Bose–Bose mixture on the Lieb lattice at filling 1/2 + 1/2

Each site of the infinite Lieb lattice (A sites at the corners of squares and B sites on their edges) holds any number of bosons a and b, with n = n_a + n_b. An A site (1/3 of all) has 4 neighbours, and a B site has 2 neighbours.
H = −Σ_⟨ij⟩ K_ij + Σ u_i, with K_ij = a_i†a_j + b_i†b_j + h.c. and u = 8n_a(n_a − 1) + 8n_b(n_b − 1) + 12n_a n_b.
Bound e, the lowest energy per site at mean density ⟨n_a⟩ = 1/2 and ⟨n_b⟩ = 1/2.

Bounds and percentage ranges are rounded outwards (lower ends down, upper ends up). Gaps and other percentages come from the printed numbers.

Anderson's bound writes H as a sum of overlapping cluster Hamiltonians h, each at least its lowest level. A chemical potential handles the density: replacing u by v = u − 6n shifts e by −6. Each h conserves N = Σ n, so small N can be diagonalized (levels at or near the minimum are rounded down, to certified floors). For the tail of large N, h is bounded by a sum of one-site floors, since ±K_ij ≤ n_i + n_j, and minimizing over the composition gives u ≥ 7n² − 8n.
A bond, from A to B, has h = −K₁₂ + ¼v₁ + ½v₂. On |0, ab⟩, |b, a⟩, |a, b⟩, |ab, 0⟩ it is [0, −1, −1, 0; −1, −9/2, 0, −1; −1, 0, −9/2, −1; 0, −1, −1, 0]. For N = 0…3 the lowest levels, with their (N_a, N_b), are 0, −3.5 (1, 0), −5.2604 (1, 1), −4.329 (2, 1). For whole n the floor is 1.75n² − 4.5n ≥ 3n − 8 on A and 3.5n² − 8n ≥ 3n − 8 on B, so h ≥ 3N − 16, which is at least −4 from N = 4 on. So e ≥ 6 + 4/3 × (−5.2604) ≥ −1.014.

For the star of bonds around an A site, let h be 0.92u − 4.07n at the centre, plus the mean of 1.16u − 3.24n − 3K over its 4 neighbours. For N = 0…8 the lowest levels, with their (N_a, N_b), are 0, −4.655 (1, 0), −6.241 (1, 1), −7.366 (2, 1), −8.183 (2, 2), −8.5437 (3, 2), −6.885 (3, 3), −4.595 (4, 3), −1.912 (4, 4). For whole n the floor is 6.44n² − 14.43n ≥ 3n − 10.99 on the centre and 2.03n² − 3.88n ≥ 3n − 5.64 on each of 4 tips, so h ≥ 3N − 33.55, which is at least −6.55 from N = 9 on.
For the star of bonds around a B site, let h be 0.42u − 2.35n at the centre, plus the mean of 0.04u + 0.05n − 0.5K over its 2 neighbours. For N = 0…7 the lowest levels, with their (N_a, N_b), are 0, −2.402 (1, 0), −2.506 (1, 1), −2.5106 (2, 1), −2.366 (2, 2), −2.096 (3, 2), −1.686 (3, 3), −1.131 (4, 3). For whole n the floor is 2.94n² − 6.21n ≥ 0.585n − 3.855 on the centre and 0.14n² − 0.385n ≥ 0.585n − 1.65 on each of 2 tips, so h ≥ 0.585N − 7.155, which is at least −2.475 from N = 8 on.
The stars add up to H with u replaced by u − 3.97n, so e ≥ 3.97 + 1/3 × (−8.5437) + 2/3 × (−2.5106) ≥ −0.552.

Trial states bound e from above. The best Gutzwiller product of one-site states that was found has probabilities P(0), P(1), … ≈ 0.064, 0.870, 0.066, <0.001, … with |⟨a⟩| = 0.41 and |⟨b⟩| = 0.41 on A, and 0.036, 0.929, 0.035, <0.001, … with |⟨a⟩| = 0.31 and |⟨b⟩| = 0.31 on B. From its unrounded amplitudes, on-site energy 0.6043 and hopping −0.6698 give e ≤ −0.065. Products of clusters of 2 and 1 sites, holding 1/4 of the bonds, give −0.126. Those of 3 sites, holding 1/2 of the bonds, give −0.201. A pair gas starts from n = 1 everywhere, each boson in the same superposition, with energy 0. Exciting a bond to the normalized first-order correction to its two sites costs Δ = 13.44, with matrix element τ = 1.4√2. Let ψ be the square root of a distribution that excites disjoint bonds with weight y² each, y = 0.13. As ψ ≥ 0 and no off-diagonal element of H is positive, other hops can be dropped, and a bond that is excited with probability w adds at most w(Δ − 2τ/y). The monomer–dimer recursion gives w ≥ 0.01559. With 4/3 bonds per site that adds at most −0.353, so e ≤ −0.353.

In the table, a cluster's bonds first have equal weights within a class, each with its share of its ends. Then each u, n_a, n_b and bond gets its own weight. The chemical potential is optimized for every entry. Sectors up to the listed N (lower for a row's smaller clusters) are certified one by one, on symmetric states, which hold the lowest level by Perron–Frobenius. Gaps from the reweighted bounds to −0.353 are relative to T = 0.633, the size of the retained hopping energy in the pair gas.
clusters | sites | N ≤ | states in the largest sector | e ≥ (equal) | e ≥ (reweighted) | gap | seconds
bonds | 2 | 18 | 100 | −1.014 | −1.014 | 104% | 1
pairs of adjacent bonds | 3, 3 | 7 | 78 | −0.720 | −0.662 | 49% | 0.8
stars | 5, 3 | 10 | 983 | −0.598 | −0.552 | 31% | 3

Once averaged over the lattice's symmetries, a state has the same ⟨n⟩, ⟨u⟩ and ⟨K⟩ throughout each class, and reweighting exploits that. The optimum of the equally weighted stars has these uncertified averages:
part | averages | its best share of the class's u or K
α: 1 A site of degree 4 | ⟨n⟩ = 1.01, ⟨u⟩ = 1.08 | 0.92
β: 4 B sites of degree 1 | ⟨n⟩ = 1.00, ⟨u⟩ = 0.37 | 0.58
4 bonds α–β | ⟨K⟩ = 0.87 | 0.75
γ: 1 B site of degree 2 | ⟨n⟩ = 0.99, ⟨u⟩ = 0.67 | 0.42
δ: 2 A sites of degree 1 | ⟨n⟩ = 1.00, ⟨u⟩ = 0.58 | 0.08
2 bonds γ–δ | ⟨K⟩ = 1.00 | 0.25
After reweighting, ⟨u⟩ = 0.96 on A sites, ⟨u⟩ = 0.46 on B sites and ⟨K⟩ = 0.88 on bonds. Leaving the weights of n, of u or of the bonds unoptimized gives −0.571, −0.594 or −0.553. With all weights free, also making equivalent sites agree on every P(n) up to n = 4 gives −0.550. Thus −0.550 ≤ e ≤ −0.353, and the Gutzwiller bound is too high by 45% to 77% of T.

With the hopping scaled by s, using reweighted stars:
s | e ≥ | Gutzwiller e ≤
1/4 | −0.029 (limited by the tail) | 0.000
1/2 | −0.123 | 0.000
3/4 | −0.297 | 0.000
5/4 | −0.881 | −0.306
3/2 | −1.270 | −0.653
2 | −2.200 | −1.532
As e is concave in s, the true hopping energy at s = 1 is at least (−1.27 + 0.353)/0.5 = −1.834 and at most (−0.353 + 0.123)/0.5 = −0.46.